A sum of squares for two coupled anharmonic coordinates

(a) A particle in two dimensions has H = −∇² + V with V = 4x⁴ − x³y/2 + 2x²y² + x²/4 + y²/2 (ħ²/2m = 1). E₀ is its lowest energy. Enclose E₀ between a sum of squares and a Gaussian.
(b) As in (a), with V = 4x⁴ − x³y/2 + 2x²y² + 4x² + y²/2.
(c) As in (a), with V = 4x⁴ − x³y/2 + 2x²y² + 9x² + y²/2.

Bounds are rounded outwards (lower ones down, upper ones up). Gaps and percentages come from the rounded numbers as printed.

(a) For any real vector field W, H = ΣAᵢ†Aᵢ + U with Aᵢ = ∂ᵢ + Wᵢ and U = V + div W − |W|². So E₀ ≥ min U.

W = (2x/3, 2y/3) has div W = 4/3 and |W|² = 4x²/9 + 4y²/9, so
  U = 4x⁴ − x³y/2 + 2x²y² − 7x²/36 + y²/18 + 4/3
    = 4(x² − xy/16 − 7/288)² + (127/64)(xy − 7/2286)² + y²/18 + 27383/20574
and E₀ ≥ 27383/20574 > 1.33.

W = (3x/2, 2y/3) has div W = 13/6 and |W|² = 9x²/4 + 4y²/9, so
  U = 4x⁴ − x³y/2 + 2x²y² − 2x² + y²/18 + 13/6
    = 4(x² − xy/16 − 1/4)² + (127/64)(xy − 4/127)² + y²/18 + 1459/762
and E₀ ≥ 1459/762 > 1.91.

Upper bound. Let ψ² be Gaussian with covariance C = [[α, κ], [κ, β]] and mean 0, so that its kinetic energy is tr C⁻¹/4. Here ⟨V⟩ = 12α² − 3ακ/2 + 2αβ + 4κ² + α/4 + β/2. With α = 1/5, β = 3/5 and κ = 0, E₀ ≤ (5/4 + 5/12) + (12/25 + 6/25 + 1/20 + 3/10) = 821/300 < 2.74.

So 1.91 ≤ E₀ ≤ 2.74, a gap of 31% of the zero-point energy. Numerically (uncertified) E₀ ≈ 2.694. On the same scale the lower bounds 1.33 and 1.91 miss it by 51% and 29%, and the upper by 1.7%.

(b) W = (2x/3, 2y/3) has div W = 4/3 and |W|² = 4x²/9 + 4y²/9, so
  U = 4x⁴ − x³y/2 + 2x²y² + 32x²/9 + y²/18 + 4/3
    = 4(x² − xy/16)² + 127x²y²/64 + 32x²/9 + y²/18 + 4/3
and E₀ ≥ 4/3 > 1.333.

W = (12x/5, 7y/10) has div W = 31/10 and |W|² = 144x²/25 + 49y²/100, so
  U = 4x⁴ − x³y/2 + 2x²y² − 44x²/25 + y²/100 + 31/10
    = 4(x² − xy/16 − 9/40)² + (127/64)(xy − 18/635)² + x²/25 + y²/100 + 18389/6350
and E₀ ≥ 18389/6350 > 2.895.

Upper bound. Here ⟨V⟩ = 12α² − 3ακ/2 + 2αβ + 4κ² + 4α + β/2. With α = 1/6, β = 1/2 and κ = 0, E₀ ≤ (3/2 + 1/2) + (1/3 + 1/6 + 2/3 + 1/4) = 41/12 < 3.417.

So 2.895 ≤ E₀ ≤ 3.417, a gap of 15% of the zero-point energy. Numerically (uncertified) E₀ ≈ 3.3956. On the same scale the lower bounds 1.333 and 2.895 miss it by 61% and 15%, and the upper by 0.63%.

(c) W = (2x/3, 2y/3) has div W = 4/3 and |W|² = 4x²/9 + 4y²/9, so
  U = 4x⁴ − x³y/2 + 2x²y² + 77x²/9 + y²/18 + 4/3
    = 4(x² − xy/16)² + 127x²y²/64 + 77x²/9 + y²/18 + 4/3
and E₀ ≥ 4/3 > 1.333.

W = (13x/4, 11y/16) has div W = 63/16 and |W|² = 169x²/16 + 121y²/256, so
  U = 4x⁴ − x³y/2 + 2x²y² − 25x²/16 + 7y²/256 + 63/16
    = 4(x² − xy/16 − 25/128)² + (127/64)(xy − 25/1016)² + 7y²/256 + 15377/4064
and E₀ ≥ 15377/4064 > 3.783.

Upper bound. Here ⟨V⟩ = 12α² − 3ακ/2 + 2αβ + 4κ² + 9α + β/2. With α = 3/20, β = 3/5 and κ = 1/250, E₀ ≤ (9375/5624 + 9375/22496) + (27/100 − 9/10000 + 5627/31250 + 27/20 + 3/10) < 4.183.

So 3.783 ≤ E₀ ≤ 4.183, a gap of 9.6% of the zero-point energy. Numerically (uncertified) E₀ ≈ 4.1540. On the same scale the lower bounds 1.333 and 3.783 miss it by 68% and 8.9%, and the upper by 0.70%.